Ground state of a quantum tree with four Dirichlet ends

The wires are AB, BC, CD, CF, DE, FG, HI, IJ, DO, HO, IO of length 1; FH, BO of length 3. On each, the Hamiltonian is −d²/dx². At an end marked O, ψ = 0. At the vertices A to J, ψ is continuous and its outgoing slopes add up to zero. Bound the lowest level λ₁.

Bounds are rounded outwards (lower ones down, upper ones up), and the tabulated energies are rounded up. Gaps come from the printed bounds.

The total length is 17, and cutting AB, DE, FG or IJ would isolate a part from O, so rearrangement onto an interval with one free end gives λ₁ ≥ π²/1156 ≥ 0.00853.

The torsion function w solves −w″ = 1. Its vertex values, named after the vertices, obey Σ(own − neighbour's)/ℓ = Σℓ/2, summed over a vertex's wires, of lengths ℓ:

2A − 2B = 1
−6A + 14B − 6C = 15
−2B + 6C − 2D − 2F = 3
−2C + 6D − 2E = 3
−2D + 2E = 1
−6C + 14F − 6G − 2H = 15
−2F + 2G = 1
−2F + 14H − 6I = 15
−2H + 6I − 2J = 3
−2I + 2J = 1

So (A, B, C, D, E, F, G, H, I, J) = (156, 147, 142, 89, 98, 163, 172, 64, 50, 59)/18.

wire | ℓ | w, with x from the first end | maximum | ∫w | ∫w²
AB | 1 | 26/3 − x²/2 | 26/3 at A | 17/2 | 72.3
BC | 1 | 49/6 + 2x/9 − x²/2 | 8.191 at x = 2/9 | 73/9 | 65.8
CD | 1 | 71/9 − 22x/9 − x²/2 | 71/9 at C | 13/2 | 43.0
CF | 1 | 71/9 + 5x/3 − x²/2 | 163/18 at F | 77/9 | 73.3
DE | 1 | 89/18 + x − x²/2 | 49/9 at E | 95/18 | 27.9
FG | 1 | 163/18 + x − x²/2 | 86/9 at G | 169/18 | 88.2
FH | 3 | 163/18 − x/3 − x²/2 | 163/18 at F | 127/6 | 157.2
HI | 1 | 32/9 − 5x/18 − x²/2 | 32/9 at H | 13/4 | 10.6
IJ | 1 | 25/9 + x − x²/2 | 59/18 at J | 28/9 | 9.7
BO | 3 | 49/6 − 11x/9 − x²/2 | 49/6 at B | 29/2 | 87.1
DO | 1 | 89/18 − 40x/9 − x²/2 | 89/18 at D | 23/9 | 8.6
HO | 1 | 32/9 − 55x/18 − x²/2 | 32/9 at H | 67/36 | 4.5
IO | 1 | 25/9 − 41x/18 − x²/2 | 25/9 at I | 53/36 | 2.8

For a positive function, the least value of −w″/w is a lower bound (Barta), so λ₁ ≥ 1/max w ≥ 0.1046. As a trial state, w gives λ₁ ≤ ∫w/∫w² ≈ 94.25/651.0, at most 0.1448.

Grounding one more vertex (ψ = 0 there) gives a lowest level of at most λ₂. The new torsion function peaks at 51/7 for A, 93/16 for B, 3.778 for C, 283/41 for D, 8.295 for E, 67/14 for F, 6.260 for G, 8 for H, 9 for I and 9.298 for J. With C grounded it has A = 11/4, B = 9/4, D = 1, E = 3/2, F = 20/7, G = 47/14, H = 17/7, I = 31/14, J = 19/7 and peaks on FH, so Barta gives λ₂ ≥ 0.264.

The energy of w is 94.25/651.0 ≈ 0.1448, and its variance is 17/651.0 − 0.1448² ≈ 0.00515. Temple's bound is 0.1448 − 0.00515/(0.264 − 0.1448), so λ₁ ≥ 0.1015, no better than Barta's 0.1046. Each further step solves −v″ = w and replaces w by v. The table gives its energy and variance, and Temple's bound both with λ₂ ≥ 0.264 and with λ₂ ≥ 0.384, which an exact count of levels proves.

step | upper | variance | lower, with 0.264 | with 0.384 | smaller gap/upper | time so far
1 | 0.1448 | 0.00515 | 0.1015 | 0.1232 | 15% | <1 ms
2 | 0.139781 | 0.000114 | 0.13886 | 0.13931 | 0.34% | 2 ms
3 | 0.13956726 | 5.51×10⁻⁶ | 0.139522 | 0.139544 | 0.017% | 3 ms
4 | 0.13955526 | 3.44×10⁻⁷ | 0.1395524 | 0.1395538 | 0.0010% | 5 ms